Raising a lower bound one operator at a time: one Si–C σ bond and one Si–H σ bond of the molecule C[SiH]1C=C1 with its Si–H8 bond stretched to 2.45 Å

The molecule C₃H₆Si (SMILES C[SiH]1C=C1, with its heavy atoms numbered from the left), with its Si–H8 bond stretched from 1.46 to 2.45 Å. Bond lengths in Å: C1–Si 1.89. We keep 4 electrons in 4 localized RHF/6-31G orbitals, and freeze the other 34. Filled in the mean field: 1 = σ(C1–Si), 2 = σ(Si–H8). Empty: 3 = σ*(C1–Si), 4 = σ*(Si–H8).

Let a_p and b_p remove an up and a down electron from orbital p, and E_pq = a_p†a_q + b_p†b_q. Then H = Σ h_pq E_pq + ½ Σ (pq|rs) (E_pq E_rs − δ_qr E_ps) is defined by these rounded integrals, with h_pq = h_qp and (pq|rs) = (qp|rs) = (rs|pq). Any others are set to zero. That can drop small repulsion integrals, apart from their mean field, which we add to h. With that and the rounding, this H is only a model of the active space. Energies are in millihartree.
h11 = −1645, h22 = −1236, h33 = −893, h44 = −1055, h12 = −62, h13 = −2, h14 = −11, h23 = 45, h24 = −56, h34 = 93
(11|11) = 569, (11|22) = 226, (11|33) = 474, (11|44) = 266, (22|22) = 421, (22|33) = 229, (22|44) = 390, (33|33) = 437, (33|44) = 268, (44|44) = 393
(12|12) = 8, (13|13) = 104, (14|14) = 22, (23|23) = 12, (24|24) = 127, (34|34) = 22
(11|13) = 54, (11|14) = −41, (11|23) = −35, (11|24) = 64, (11|34) = −46, (22|12) = 5, (22|13) = −27, (22|14) = 35, (22|23) = 9, (22|24) = −62, (22|34) = 4, (33|13) = 44, (33|14) = −31, (33|23) = −21, (33|24) = 64, (33|34) = −29, (44|12) = 8, (44|13) = −29, (44|14) = 30, (44|23) = 5, (44|24) = −33, (44|34) = 5
(12|13) = −17, (12|14) = 10, (12|23) = −2, (12|24) = 18, (12|34) = −2, (13|14) = −29, (13|23) = −10, (13|24) = −12, (13|34) = −23, (14|23) = 2, (14|24) = −4, (14|34) = 3, (23|24) = −2, (23|34) = 15

E₀ is the lowest energy of this finite-basis H for 4 electrons with total spin 0. ⟨H⟩ is linear in the moments γ_pq = ⟨E_pq⟩ and Γ(pq|rs) = ⟨E_pq E_rs⟩ − δ_qr γ_ps, the spin-free one- and two-electron reduced density matrices (RDMs). As H is real, we can take the state to be real, with γ_pq = γ_qp and Γ(pq|rs) = Γ(rs|pq) = Γ(qp|sr). Minimizing ⟨H⟩ over all values of the moments that meet a chosen set of necessary conditions is a semidefinite program, and gives a lower bound (the variational 2-RDM method, or bootstrap).

Our operators are the excitations E_pq, the triplet excitations M_pq = √6 b_p†a_q, the singlet pairs S_pq = b_q a_p + b_p a_q, the triplet pairs T_pq = √6 a_q a_p, the hole pairs S† and T†, and c_p = √2 a_p and c†. The square roots only clear fractions. Averaging a state over all directions of its spin leaves γ and Γ unchanged, so we always do so, for trial states too. Then γ and Γ determine the averages of our operators' products. Normal ordering gives
⟨E_pq†E_rs⟩ = δ_pr γ_qs + Γ(qp|rs)
⟨M_pq†M_rs⟩ = 3δ_pr γ_qs − Γ(qp|rs) − 2Γ(qs|rp)
⟨S_pq†S_rs⟩ = Γ(pr|qs) + Γ(ps|qr)
For holes, add 2δ_pq w_rs + 2δ_rs w_pq − δ_ps w_rq − δ_rq w_ps to each Γ(pq|rs), where w = δ − γ.

The N-representability conditions that we impose are:
- Sum rules, two for the number of electrons and one for the total spin: Σ γ_pp = 4, Σ_r Γ(pq|rr) = 3γ_pq and Σ_r Γ(pr|rq) = 0.
- Box bounds: 0 ≤ γ_pp ≤ 2, 0 ≤ Γ(pp|qq) ≤ 4, and any other γ is within ±1 and Γ within ±2.
- ⟨A†A⟩ ≥ 0 for each single operator A above.
- The square O†O has ⟨O†O⟩ ≥ 0 for every real combination O of the operators in a chosen basis, so that their moment matrix ⟨A†B⟩ is positive semidefinite. It has a block for each type of operator, and the constant 1 counts as type E. Complete blocks give the P (S, T), Q (S†, T†) and G (E, M) conditions.

This H is small enough to diagonalize, so we do that first. To make a trial state, we take the main kets of the exact lowest state, and optimize and round their amplitudes. This trial state, which we don't normalize, gives an upper bound. In its kets, pq creates the singlet pair a_p†b_q† + a_q†b_p†, and pp creates a_p†b_p†.
ψ = 200|11 22⟩ − 52|11 44⟩ − 16|22 33⟩ + 6|22 34⟩ − 5|12 44⟩ + 4|11 24⟩ + 4|33 44⟩ − 3|22 44⟩ + 2|11 34⟩ − 2|12 33⟩ − 2|14 23⟩ − |23 44⟩
Its energy is U ≈ −3927.956, and its correlation energy, counted from its first ket, is 44. The orbitals hold 1.98, 1.87, 0.02 and 0.13 electrons. By the gap we mean U minus the lower bound, and by a gain or loss a rise or fall of the lower bound. We also solve with complete blocks beforehand, and use that bound and E₀ to judge our progress and decide when to stop.

We start from 16 operators, and add 15 by a quick search that, after each solve, takes the candidate with the highest estimated gain per operator. That gives this basis:
Complete blocks: S, T
Block E: E13, E14, E21, E24, E31, E42
Block M: M11, M12, M13, M14, M31
Block S†: S14†, S22†, S24†, S44†
The bound is then −3942.98.

At each step we look for single operators or small groups that would rule out the current minimizer, and shortlist them, mainly by cheap estimates that use ψ. We try each candidate by solving again, and keep the one that raises the bound most per operator. Those that we show or work through are picked afterwards: the winner, and a sample that favours large gains and violations. Choices are made before rounding, and ties or very near ties are broken arbitrarily. Gains, losses and computed bounds follow from the rounded gaps, so a very small gain or loss shows as zero. Moments, matrix entries, weights and other diagnostics are each rounded from unrounded values, so they can disagree in the last digits, or show as zero when small. Numbers are computed in floating point unless they are called proved. Proved bounds are rounded outwards, and the windows between them come from the printed numbers, as do percentages. By the minimizer we mean the optimal moments, taken near their analytic centre if they aren't unique.

The dual solution is a certificate: it writes ⟨H⟩ as the bound plus nonnegative terms, such as weighted squares. A term's slack is its value in ψ, so the slacks add up to the gap and show where the bound, or ψ, falls short. In a tight certificate, an operator's square can therefore have a large weight only if the operator nearly annihilates ψ. A certificate's split into squares isn't unique, so squares that we quote in different places can come from different splits. If a square averages to −v at the minimizer, forcing it up to zero should raise the bound by about kv²/2, where k is its stiffness. A new operator often gains more than that, since it allows other squares too. One extra solve gives the stiffness of every square: 1/k = gᵀ(∇²Φ)⁻¹g, where g is the gradient of that average with respect to the independent moments, and Φ = −μ Σ log det is the interior-point solver's barrier, summed over the blocks and scalar inequalities, at the central path's point with μ = gap/200.

Step 1. The gap is 15.02. We try 28 candidates, and show 10.
Terms with most slack, taking at most one from each block: the square of S44 + 0.98 S33 − 0.74 S24 − 0.47 S34 + … with weight 26 has 4.4; the square of M12 + 0.19 M14 + 0.15 M11 + 0.13 M13 + … with weight 66 has 3.4; the square of E13 − 0.95 E14 − 0.6 E24 − 0.45 E21 + … with weight 39 has 2.3.
(a) The minimizer has Γ(12|12) = −0.33 (0.01 in ψ; coefficient 8 in ⟨H⟩, counting every term with this moment), γ11 = 1.94, γ22 = 1.84, Γ(11|11) = 1.89 and Γ(22|22) = 1.80. For O = S11† + 0.8 S22†,
⟨O†O⟩ = [4 − 4γ11 + 2Γ(11|11)] + 0.64[4 − 4γ22 + 2Γ(22|22)] + 3.2Γ(12|12) = 0.02 + 0.15 − 1.06 = −0.89, against 0.22 in ψ.
Adding S11† would give the enlarged matrix the lowest eigenvalue −0.72, whose eigenvector's square has stiffness 0.49, which suggests a gain of 0.13. It gains 2.12.
(b) The minimizer has Γ(14|22) = −0.146 (0.00 in ψ; coefficient 70 in ⟨H⟩), Γ(11|44) = 0.307 (0.26 in ψ), γ22 = 1.835, γ44 = 0.177, Γ(12|24) = 0.010, Γ(14|41) = −0.144 and Γ(22|22) = 1.799. For O = M14 − 0.8 M22,
⟨O†O⟩ = [3γ44 − 2Γ(11|44) − Γ(14|41)] + 0.64[3γ22 − 3Γ(22|22)] + 1.6[2Γ(12|24) + Γ(14|22)] = 0.061 + 0.069 − 0.202 = −0.072, against 0.013 in ψ.
Adding M22 would give eigenvalue −0.093 and stiffness 170, so we expect 0.74. It gains 0.97.
(c) The minimizer has Γ(13|14) = 0.14 (0.06 in ψ; coefficient −58 in ⟨H⟩) and Γ(13|41) = 0.030 (0.006 in ψ; coefficient −58 in ⟨H⟩). For A = E13, B = E14, C = E31 and D = E41,
⟨A†A⟩ = γ33 + Γ(13|31) = 0.0415
⟨A†B⟩ = γ34 + Γ(13|41) = −0.0151, ⟨B†B⟩ = γ44 + Γ(14|41) = 0.033
⟨A†C⟩ = Γ(13|13) = −0.236, ⟨B†C⟩ = Γ(13|14) = 0.142, ⟨C†C⟩ = γ11 + Γ(13|31) = 1.94
⟨A†D⟩ = Γ(13|14) = 0.142, ⟨B†D⟩ = Γ(14|14) = −0.142, ⟨C†D⟩ = Γ(13|41) = 0.03, ⟨D†D⟩ = γ11 + Γ(14|41) = 1.80
So O = A − 0.7B + 0.2C − 0.14D has ⟨O†O⟩ = −0.012, against 0.040 in ψ.
Adding E41 would give eigenvalue −0.020 and stiffness 530, so we expect 0.11. It gains 0.34.
Gains from other candidates: E23 → 0.93; M21 → 0.40; M32 → 1.06; M41 → 1.70; M42 → 0.66; M43 → 0.41; S12† → 1.45.
We keep S11†, which puts a singlet pair into σ(C1–Si). Since S11† puts an electron into the nearly full σ(C1–Si), it nearly annihilates ψ, and its square averages to only 0.033 there. The new certificate has S11† in the square of S11† − 0.5 S14† + 0.07 S44† + 0.04 S24† + …, with weight 40, and its cross terms with S11† supply all of the coefficient −82 of Γ(11|14) in ⟨H⟩.

Step 2. The gap is 12.90. We try 30 candidates, and show 10.
(a) The minimizer has Γ(12|32) = 0.065 (0.00 in ψ; coefficient −4 in ⟨H⟩), γ22 = 1.839 (1.871 in ψ), γ33 = 0.05, Γ(11|22) = 3.64, Γ(12|21) = −1.77, Γ(22|33) = 0.05 and Γ(23|32) = −0.04. For O = M12 + 0.8 M23,
⟨O†O⟩ = [3γ22 − 2Γ(11|22) − Γ(12|21)] + 0.64[3γ33 − 2Γ(22|33) − Γ(23|32)] − 4.8Γ(12|32) = 0.01 + 0.06 − 0.31 = −0.24, against 0.050 in ψ.
Adding M23 would give eigenvalue −0.18 and stiffness 46, so we expect 0.75. It gains 1.57.
(b) The minimizer has Γ(14|22) = −0.06 (0.00 in ψ; coefficient 70 in ⟨H⟩) and Γ(11|11) = 1.91 (1.98 in ψ). For A = E11, B = E22, C = E14 and D = E44,
⟨A†A⟩ = γ11 + Γ(11|11) = 3.852
⟨A†B⟩ = Γ(11|22) = 3.635, ⟨B†B⟩ = γ22 + Γ(22|22) = 3.654
⟨A†C⟩ = γ14 + Γ(11|14) = 0.000, ⟨B†C⟩ = Γ(14|22) = −0.060, ⟨C†C⟩ = γ44 + Γ(14|41) = 0.033
⟨A†D⟩ = Γ(11|44) = 0.289, ⟨B†D⟩ = Γ(22|44) = 0.020, ⟨C†D⟩ = Γ(14|44) = 0.021, ⟨D†D⟩ = γ44 + Γ(44|44) = 0.313
So O = A − B − 0.9C − 0.8D has ⟨O†O⟩ = −0.045, against 0.058 in ψ.
Adding E11, E22 and E44 would give eigenvalue −0.043 and stiffness 2200, so we expect 2.0. They gain 3.81, and separately they gain 0.03, 0.09 and 0.29.
(c) The minimizer has Γ(11|11) = 1.91 (1.98 in ψ) and Γ(13|14) = 0.16 (0.06 in ψ; coefficient −58 in ⟨H⟩). For A = S11† and B = S34†,
⟨A†A⟩ = 4 − 4γ11 + 2Γ(11|11) = 0.021
⟨A†B⟩ = 2Γ(13|14) = 0.33, ⟨B†B⟩ = 2 − γ33 − γ44 + Γ(33|44) + Γ(34|43) = 1.82
So O = A − 0.2B has ⟨O†O⟩ = −0.038, against 0.063 in ψ.
Adding S34† would give eigenvalue −0.073 and stiffness 700, so we expect 1.9. It gains 3.16.
Gains from other candidates: E34 → 0.63; E41 → 1.68; M24 → 0.12; M32 → 0.85; M41 → 1.98; S13† → 2.72; S33† → 2.92.
We keep S34†, which puts a singlet pair into σ*(C1–Si) and σ*(Si–H8).

Step 3. The gap is 9.74. We try 27 candidates.
Slack in each block or other part of the certificate, leaving out any that rounds to zero: single operators 0.1, E 1.4, M 1.8, S 2.7, S† 2.8, T 0.9.
The off-diagonal moments that lower the minimizer's energy most, relative to ψ, are Γ(13|13) = −0.22 (−0.16 in ψ; coefficient 104 in ⟨H⟩), γ34 = −0.027 (−0.011 in ψ; coefficient 186 in ⟨H⟩) and γ23 = −0.031 (0.000 in ψ; coefficient 90 in ⟨H⟩).
As a check, we then solve for each operator not yet in block E, with these gains: the constant → 0.01; E11 → 0.00; E12 → 0.96; E22 → 0.00; E23 → 0.27; E32 → 0.40; E33 → 0.11; E34 → 0.30; E41 → 0.72; E43 → 0.00; E44 → 0.14.
And for each not yet in block M: M21 → 0.52; M22 → 0.44; M23 → 1.54; M24 → 0.10; M32 → 0.53; M33 → 0.23; M34 → 0.12; M41 → 0.73; M42 → 0.15; M43 → 0.19; M44 → 0.43.
And for each not yet in block S†: S12† → 1.69; S13† → 2.00; S23† → 1.17; S33† → 4.23.
The best of these is also the best of our candidates. We keep S33†, which puts a singlet pair into σ*(C1–Si). To see why S11† and S33† go together, note that S11†|22 33⟩ = S33†|11 22⟩. These kets have amplitudes −16 and 200 in ψ, so they cancel in S11† + 0.08 S33†. Its square averages to 0.0077 in ψ, against 0.033 for S11† alone. The new certificate has S33† in the square of S11† − 0.32 S14† + 0.13 S22† + 0.09 S33† + …, with weight 120, and its cross terms with S33† supply 43 of the coefficient 104 of Γ(13|13) in ⟨H⟩.

Step 4. The gap is 5.51. We try 26 candidates, and show 11.
Terms with most slack: the square of E13 − 0.4 E14 − 0.31 E24 − 0.21 E21 + … with weight 87 has 1.1; the square of S33 + 0.8 S44 + 0.71 S13 − 0.62 S24 + … with weight 34 has 1.0; the square of M12 + 0.94 M13 + 0.78 M11 + 0.53 M14 + … with weight 11 has 0.8.
(a) The minimizer has Γ(14|22) = −0.024 (0.001 in ψ; coefficient 70 in ⟨H⟩) and Γ(11|22) = 3.676 (3.709 in ψ). For A = S24† and B = S12†,
⟨A†A⟩ = 2 − γ22 − γ44 + Γ(22|44) + Γ(24|42) = 0.004
⟨A†B⟩ = −γ14 + Γ(12|24) + Γ(14|22) = −0.039, ⟨B†B⟩ = 2 − γ11 − γ22 + Γ(11|22) + Γ(12|21) = 0.01
So O = A + 0.9B has ⟨O†O⟩ = −0.058, against 0.0015 in ψ.
Adding S12† would give eigenvalue −0.052 and stiffness 570, so we expect 0.77. It gains 1.83.
(b) The minimizer has Γ(12|32) = 0.037 (0.00 in ψ; coefficient −4 in ⟨H⟩), γ22 = 1.858, γ33 = 0.027, Γ(11|22) = 3.676, Γ(12|21) = −1.83, Γ(22|33) = 0.035 and Γ(23|32) = −0.02. For O = M23 + 0.9 M12,
⟨O†O⟩ = [3γ33 − 2Γ(22|33) − Γ(23|32)] + 0.81[3γ22 − 2Γ(11|22) − Γ(12|21)] − 5.4Γ(12|32) = 0.031 + 0.042 − 0.200 = −0.127, against 0.042 in ψ.
Adding M23 would give eigenvalue −0.11 and stiffness 69, so we expect 0.42. It gains 1.80.
(c) The minimizer has Γ(22|23) = −0.05 (0.00 in ψ; coefficient 18 in ⟨H⟩). For A = S22†, B = S14†, C = S23† and D = S44†,
⟨A†A⟩ = 4 − 4γ22 + 2Γ(22|22) = 0.276
⟨A†B⟩ = 2Γ(12|42) = −0.017, ⟨B†B⟩ = 2 − γ11 − γ44 + Γ(11|44) + Γ(14|41) = 0.023
⟨A†C⟩ = −2γ23 + 2Γ(22|23) = −0.039, ⟨B†C⟩ = Γ(12|43) + Γ(13|42) = −0.045, ⟨C†C⟩ = 2 − γ22 − γ33 + Γ(22|33) + Γ(23|32) = 0.134
⟨A†D⟩ = 2Γ(24|24) = −0.993, ⟨B†D⟩ = −2γ14 + 2Γ(14|44) = 0.030, ⟨C†D⟩ = 2Γ(24|34) = 0.020, ⟨D†D⟩ = 4 − 4γ44 + 2Γ(44|44) = 3.71
So O = A + 0.8B + 0.5C + 0.26D has ⟨O†O⟩ = −0.026, against 0.030 in ψ.
Adding S23† would give eigenvalue −0.030 and stiffness 990, so we expect 0.45. It gains 1.13.
Gains from other candidates: E12 → 1.09; E41 → 0.37; M24 → 0.08; M32 → 0.44; M34 → 0.04; M41 → 0.24; M44 → 0.35; S13† → 1.29.
We keep S12†, which puts a singlet pair into σ(C1–Si) and σ(Si–H8). Since S12† puts an electron into the nearly full σ(C1–Si), it nearly annihilates ψ, and its square averages to only 0.0037 there. The new certificate has S12† in the square of S11† − 0.42 S24† − 0.33 S12† + 0.09 S33† + …, with weight 99, and its cross terms with S12† supply −12 of the coefficient −20 of Γ(13|23) in ⟨H⟩.

Step 5. The gap is 3.68. We try 25 candidates, and show 9.
Slack by part: single operators 0.01, E 1.08, M 0.59, S 0.86, S† 0.65, T 0.49.
Off the diagonal, the energy is lowered most by Γ(13|44) = 0.04 (0.00 in ψ; coefficient −58 in ⟨H⟩), Γ(22|24) = 0.053 (0.037 in ψ; coefficient −124 in ⟨H⟩), Γ(13|24) = 0.08 (0.02 in ψ; coefficient −24 in ⟨H⟩) and Γ(13|14) = 0.081 (0.055 in ψ; coefficient −58 in ⟨H⟩).
add | lowest eigenvector of the enlarged matrix | eigenvalue −v | eigenvector's square in ψ | k | kv²/2 | gain
E23 | 0.8 E23 + 0.5 E13 − 0.2 E21 − 0.2 E14 + … | −0.0073 | 0.0088 | 5100 | 0.14 | 0.24
E34 | 0.8 E14 − 0.5 E13 + 0.2 E34 + 0.1 E24 + … | −0.0048 | 0.0090 | 5500 | 0.06 | 0.20
E41 | 0.8 E13 − 0.4 E14 + 0.3 E24 − 0.06 E41 + … | −0.0060 | 0.0046 | 26000 | 0.47 | 0.69
M21 | 0.8 M13 + 0.5 M12 + 0.3 M11 + 0.2 M21 + … | −0.015 | 0.021 | 1400 | 0.16 | 0.21
M22 | 0.7 M22 + 0.6 M13 + 0.3 M12 + 0.1 M14 + … | −0.020 | 0.0054 | 250 | 0.05 | 0.14
M23 | 0.7 M23 + 0.6 M12 + 0.2 M11 + 0.1 M13 + … | −0.11 | 0.025 | 46 | 0.28 | 0.87
M24 | 0.8 M13 + 0.4 M12 − 0.3 M11 − 0.1 M24 + … | −0.0031 | 0.012 | 3600 | 0.02 | 0.07
S13† | 0.7 S13† − 0.7 S22† − 0.2 S12† − 0.2 S44† + … | −0.084 | 0.0025 | 120 | 0.42 | 1.26
S23† | 0.7 S11† − 0.5 S14† − 0.3 S23† − 0.3 S22† + … | −0.019 | 0.012 | 1800 | 0.32 | 0.83
We keep S13†, which puts a singlet pair into σ(C1–Si) and σ*(C1–Si). The new certificate has S13† in the square of S13† + 0.8 S11† − 0.64 S12† − 0.59 S14† + …, with weight 46, and its cross terms with S13† supply 54 of the coefficient 186 of γ34 in ⟨H⟩.

Step 6. The gap is 2.423. We try 27 candidates, and show 14.
Slack by part: E 0.72, M 0.23, S 0.69, S† 0.39, T 0.39.
Terms with most slack: the square of E13 − 0.12 E24 − 0.11 E14 − 0.09 E21 + … with weight 142 has 0.6; the square of S33 − 0.89 S23 + 0.59 S13 − 0.52 S34 + … with weight 25 has 0.41.
(a) The minimizer has Γ(12|23) = 0.032 (0.001 in ψ; coefficient −4 in ⟨H⟩). For A = M22, B = M13 and C = M31,
⟨A†A⟩ = 3γ22 − 3Γ(22|22) = 0.002
⟨A†B⟩ = −2Γ(12|23) − Γ(13|22) = −0.023, ⟨B†B⟩ = 3γ33 − 2Γ(11|33) − Γ(13|31) = 0.044
⟨A†C⟩ = −2Γ(12|23) − Γ(13|22) = −0.02, ⟨B†C⟩ = −3Γ(13|13) = 0.48, ⟨C†C⟩ = 3γ11 − 2Γ(11|33) − Γ(13|31) = 5.94
So O = A + 0.9B − 0.07C has ⟨O†O⟩ = −0.032, against 0.010 in ψ.
Adding M22 would give eigenvalue −0.019 and stiffness 220, so we expect 0.040. It gains 0.109.
(b) The minimizer has Γ(13|42) = −0.023 (−0.005 in ψ; coefficient −24 in ⟨H⟩). For A = E24, B = E13, C = E42 and D = E41,
⟨A†A⟩ = γ44 + Γ(24|42) = 0.1341
⟨A†B⟩ = Γ(13|42) = −0.0231, ⟨B†B⟩ = γ33 + Γ(13|31) = 0.0166
⟨A†C⟩ = Γ(24|24) = −0.4950, ⟨B†C⟩ = Γ(13|24) = 0.0684, ⟨C†C⟩ = γ22 + Γ(24|42) = 1.865
⟨A†D⟩ = Γ(14|24) = 0.045, ⟨B†D⟩ = Γ(13|14) = 0.064, ⟨C†D⟩ = γ12 + Γ(14|42) = 0.002, ⟨D†D⟩ = γ11 + Γ(14|41) = 1.85
So O = A + 0.5B + 0.25C − 0.04D has ⟨O†O⟩ = −0.0019, against 0.0042 in ψ.
Adding E41 would give eigenvalue −0.0037 and stiffness 44000, so we expect 0.30. It gains 0.375.
Gains from other candidates: the constant → 0.205; E12 → 0.127; E22 → 0.316; E23 → 0.151; E44 → 0.313; M21 → 0.072; M23 → 0.101; M33 → 0.050; M34 → 0.017; M41 → 0.159; M44 → 0.076; S23† → 0.361.
We keep E41, which moves an electron from σ(C1–Si) to σ*(Si–H8). The new certificate has E41 in the square of E13 − 0.15 E14 + 0.09 E31 − 0.03 E41 + …, with weight 171, and its cross terms with E41 supply −12 of the coefficient −58 of Γ(13|14) in ⟨H⟩.

Step 7. The gap is 2.048. We try 23 candidates.
As a check, we then solve for each operator not yet in block E, with these gains: the constant → 0.230; E11 → 0.235; E12 → 0.183; E22 → 0.326; E23 → 0.247; E32 → 0.137; E33 → 0.041; E34 → 0.268; E43 → 0.015; E44 → 0.305.
And for each not yet in block M: M21 → 0.023; M22 → 0.235; M23 → 0.152; M24 → 0.000; M32 → 0.001; M33 → 0.152; M34 → 0.003; M41 → 0.072; M42 → 0.000; M43 → 0.011; M44 → 0.175.
And for each not yet in block S†: S23† → 0.308.
The best of these is also the best of our candidates. We keep E22, which counts the electrons in σ(Si–H8).

Step 8. The gap is 1.722. We try 21 candidates, and show 11.
Terms with most slack: the square of S33 − 0.71 S23 + 0.57 S13 − 0.45 S34 + … with weight 31 has 0.35; the square of E13 − 0.17 E14 − 0.17 E24 + 0.09 E31 + … with weight 179 has 0.27; the square of T13 − 0.56 T24 − 0.38 T34 − 0.34 T23 + … with weight 44 has 0.22.
(a) The minimizer has Γ(14|43) = −0.028 (−0.001 in ψ; coefficient 6 in ⟨H⟩). For A = M44 and B = M13,
⟨A†A⟩ = 3γ44 − 3Γ(44|44) = 0.003
⟨A†B⟩ = −Γ(13|44) − 2Γ(14|43) = 0.024, ⟨B†B⟩ = 3γ33 − 2Γ(11|33) − Γ(13|31) = 0.043
So O = A − 0.5B has ⟨O†O⟩ = −0.010, against 0.019 in ψ.
Adding M44 would give eigenvalue −0.022 and stiffness 180, so we expect 0.044. It gains 0.150.
(b) The minimizer has Γ(14|42) = −0.0093 (−0.0126 in ψ; coefficient −8 in ⟨H⟩) and γ44 = 0.1343 (0.1318 in ψ). For A = S24†, B = S14†, C = S23† and D = S22†,
⟨A†A⟩ = 2 − γ22 − γ44 + Γ(22|44) + Γ(24|42) = 0.0044
⟨A†B⟩ = −γ12 + Γ(12|44) + Γ(14|42) = 0.0030, ⟨B†B⟩ = 2 − γ11 − γ44 + Γ(11|44) + Γ(14|41) = 0.0054
⟨A†C⟩ = −γ34 + Γ(22|34) + Γ(23|42) = 0.0090, ⟨B†C⟩ = Γ(12|43) + Γ(13|42) = −0.0194, ⟨C†C⟩ = 2 − γ22 − γ33 + Γ(22|33) + Γ(23|32) = 0.121
⟨A†D⟩ = −2γ24 + 2Γ(22|24) = 0.024, ⟨B†D⟩ = 2Γ(12|42) = 0.003, ⟨C†D⟩ = −2γ23 + 2Γ(22|23) = −0.006, ⟨D†D⟩ = 4 − 4γ22 + 2Γ(22|22) = 0.26
So O = A − 0.9B − 0.2C − 0.1D has ⟨O†O⟩ = −0.0043, against 0.013 in ψ.
Adding S23† would give eigenvalue −0.0063 and stiffness 5300, so we expect 0.11. It gains 0.245.
(c) The minimizer has Γ(12|23) = 0.019 (0.001 in ψ; coefficient −4 in ⟨H⟩) and γ13 = 0.010 (0.001 in ψ; coefficient −4 in ⟨H⟩). For A = E23 and B = E21,
⟨A†A⟩ = γ33 + Γ(23|32) = 0.0012
⟨A†B⟩ = γ13 + Γ(12|23) = 0.030, ⟨B†B⟩ = γ11 + Γ(12|21) = 0.13
So O = A − 0.2B has ⟨O†O⟩ = −0.0056, against 0.0066 in ψ.
Adding E23 would give eigenvalue −0.0077 and stiffness 4400, so we expect 0.13. It gains 0.183.
Gains from other candidates: the constant → 0.215; E11 → 0.221; E32 → 0.130; E33 → 0.042; E34 → 0.187; E44 → 0.215; M22 → 0.176; M23 → 0.071.
We keep S23†, which puts a singlet pair into σ(Si–H8) and σ*(C1–Si).

Step 9. The gap is 1.477. We try 19 candidates, and show 7.
Slack by part: single operators 0.05, E 0.26, M 0.16, S 0.39, S† 0.35, T 0.27.
add | eigenvector | −v | in ψ | k | kv²/2 | gain
1 | 0.9 E13 − 0.2 E24 + 0.1 E22 − 0.2 + … | −0.0041 | 0.0039 | 12000 | 0.10 | 0.207
E11 | E13 − 0.1 E24 + 0.1 E22 − 0.1 E11 + … | −0.0040 | 0.0044 | 10000 | 0.080 | 0.207
E12 | 0.9 E13 − 0.3 E12 − 0.2 E14 + 0.09 E24 + … | −0.0012 | 0.0022 | 67000 | 0.048 | 0.104
E23 | 0.9 E23 + 0.3 E24 − 0.2 E21 + 0.07 E14 + … | −0.0064 | 0.0049 | 6700 | 0.14 | 0.166
E44 | E13 − 0.1 E24 − 0.1 E44 + 0.08 E31 + … | −0.0044 | 0.0048 | 8600 | 0.083 | 0.211
M23 | 0.9 M11 + 0.4 M23 − 0.3 M13 − 0.2 M12 + … | −0.0032 | 0.0038 | 12000 | 0.061 | 0.074
M44 | 0.7 M44 − 0.6 M13 − 0.4 M11 + 0.1 M14 + … | −0.018 | 0.0072 | 300 | 0.049 | 0.136
We keep E44, which counts the electrons in σ*(Si–H8). The new certificate has E44 in the square of E13 − 0.38 E24 − 0.2 E14 + 0.09 E31 − 0.03 E44 + …, with weight 169, and its cross terms with E44 supply −10 of the coefficient −58 of Γ(13|44) in ⟨H⟩.

Step 10. The gap is 1.266. We try 23 candidates, and show 7.
Terms with most slack: the square of S33 + 0.58 S13 − 0.31 S34 + 0.21 S24 + … with weight 62 has 0.24; the square of E13 − 0.25 E14 − 0.14 E24 + 0.09 E31 + … with weight 193 has 0.22.
(a) For A = M11 and B = M22,
⟨A†A⟩ = 3γ11 − 3Γ(11|11) = 0.0040
⟨A†B⟩ = −Γ(11|22) − 2Γ(12|21) = −0.0076, ⟨B†B⟩ = 3γ22 − 3Γ(22|22) = 0.0053
So O = A + 0.9B has ⟨O†O⟩ = −0.0054, against 0.0040 in ψ.
Adding M22 would give eigenvalue −0.0070 and stiffness 370, so we expect 0.009. It gains 0.094.
(b) The minimizer has Γ(14|41) = −0.1298 (−0.1270 in ψ; coefficient 22 in ⟨H⟩) and Γ(14|23) = −0.065 (−0.038 in ψ; coefficient 4 in ⟨H⟩). For A = E14, B = E32, C = E31 and D = E41,
⟨A†A⟩ = γ44 + Γ(14|41) = 0.0030
⟨A†B⟩ = Γ(14|23) = −0.065, ⟨B†B⟩ = γ22 + Γ(23|32) = 1.85
⟨A†C⟩ = Γ(13|14) = 0.050, ⟨B†C⟩ = γ12 + Γ(13|32) = 0.01, ⟨C†C⟩ = γ11 + Γ(13|31) = 1.98
⟨A†D⟩ = Γ(14|14) = −0.040, ⟨B†D⟩ = Γ(14|32) = 0.00, ⟨C†D⟩ = Γ(13|41) = 0.01, ⟨D†D⟩ = γ11 + Γ(14|41) = 1.85
So O = A + 0.04B − 0.03C + 0.02D has ⟨O†O⟩ = −0.0014, against 0.0028 in ψ.
Adding E32 would give eigenvalue −0.0033 and stiffness 9800, so we expect 0.053. It gains 0.195.
Gains from other candidates: E23 → 0.088; E34 → 0.073; M24 and M42 → 0.040; M33 → 0.052; M44 → 0.094.
We keep E32, which moves an electron from σ(Si–H8) to σ*(C1–Si).

In tables, O combines the new operators, and perhaps some already in the basis, so that its square has a negative average at the minimizer.

Steps 11 to 13, showing only what we keep:
step | gap | add | O | ⟨O†O⟩ | in ψ | gain
11 | 1.071 | E34 | E13 − E14 + 0.1 E31 − 0.1 E34 − 0.05 E41 − 0.03 E32 | −0.0016 | 0.0028 | 0.101
12 | 0.970 | M41 | M13 − 0.08 M31 + 0.03 M41 | −0.0022 | 0.0013 | 0.063
13 | 0.907 | E23 | E23 + 0.65 E24 + 0.16 E42 − 0.03 E31 | −0.0017 | 0.0019 | 0.042

With 13 operators added, the bound is −3928.821 and the gap is 0.865. We stop here, because little is left to gain in this way.

To judge what completing one block would gain, we can add up kv²/2 over the negative eigenvectors that it would have at the last minimizer:
block | lowest eigenvalue | Σ kv²/2 | gain
E | −0.0019 | 0.010 | 0.120
M | −0.038 | 0.25 | 0.166
T† | 0 | 0 | 0.000
Completing every block, which gives all of P, Q and G, would leave a gap of 0.515. Adding the T1 and T2 conditions as well, ⟨O†O + OO†⟩ ≥ 0 for every cubic O, would leave 0.258.

To see which of the first 12 choices still matter, we take each out of the final basis in turn:
operators | gain when added | loss if removed now
S11† | 2.12 | 7.88
S34† | 3.16 | 0.816
S33† | 4.23 | 2.47
S12† | 1.83 | 0.991
S13† | 1.26 | 0.620
E41 | 0.375 | 0.548
E22 | 0.326 | 0.142
S23† | 0.245 | 0.221
E44 | 0.211 | 0.094
E32 | 0.195 | 0.224
E34 | 0.101 | 0.088
M41 | 0.063 | 0.064

A cheaper search takes the candidate with the highest score per operator at each step, without trying the others. Let −v be the lowest eigenvalue that the candidate's block would have at the minimizer, and s the average in ψ of that eigenvector's square. To offset the factors √6, we divide the violations in blocks M, T and T† by 3 before comparing them. From the same start, each score picks up to 13 operators, and stops sooner if it finds no candidate that fits. These are its picks, and the gap after each:
By the violation v: S11† → 12.90; S13† → 10.18; S33† → 6.57; S34† → 4.22; S12† → 2.423; S23† → 2.062; E44 → 1.786; E41 → 1.459; E23 → 1.379; E12 → 1.340; M24 and M42 → 1.282; M44 → 1.199.
By the relative violation v/(v + s): S12† → 13.57; S13† → 13.01; S11† → 8.93; M22 → 8.26; S33† → 4.70; S34† → 2.314; M41 → 2.211; M24 → 2.054; M42 → 2.033; M21 → 1.948; M32 → 1.890; E22 → 1.628; E41 → 1.374.
By their product v²/(v + s): S11† → 12.90; S13† → 10.18; S33† → 6.57; S34† → 4.22; S12† → 2.423; S23† → 2.062; M22 → 1.961; E44 → 1.738; E11 → 1.551; M24 and M42 → 1.504; E41 → 1.120; E23 → 1.052.
By the estimate kv²/2, capped at gap × v/(v + s): E23 → 14.09; S12† → 12.52; S13† → 12.04; M41 → 10.78; S11† → 6.77; S33† → 3.52; S34† → 2.197; E22 → 1.930; S23† → 1.672; E41 → 1.308; E32 → 1.136; E34 → 0.959; M24 → 0.910.
The search above left 0.865 after 13 operators.

The sum-of-squares certificate for the conditions that we chose, rounded to rational numbers and verified in exact arithmetic, proves E₀ ≥ −3928.822. These are some of its main squares:
weight | operator | slack
254 | E13 − 0.19 E14 + 0.09 E31 − 0.08 E24 + … | 0.12
96 | S11† − 0.31 S14† + 0.26 S13† − 0.11 S12† + … | 0.13
77 | E24 + 0.26 E42 + 0.13 E14 + 0.11 E23 + … | 0.03
59 | S24† − 0.84 S22† + 0.26 S12† − 0.2 S44† + … | 0.11
53 | S33 + 0.63 S13 − 0.31 S34 − 0.19 S23 + … | 0.13
42 | S24 − 0.85 S44 − 0.25 S22 − 0.11 S14 + … | 0.07
Note that E13|22 33⟩ = E31|11 22⟩. These kets have amplitudes −16 and 200 in ψ, so they cancel in E13 + 0.08 E31. Its square averages to 0.0021 in ψ, against 0.015 for E13 alone.

With the trial state, we have proved −3928.822 ≤ E₀ ≤ −3927.956, a window of 0.866, or 2.0% of ψ's correlation energy. Our earlier diagonalization gave E₀ ≈ −3928.214, so the lower bound is off by 0.608 and the upper by 0.258.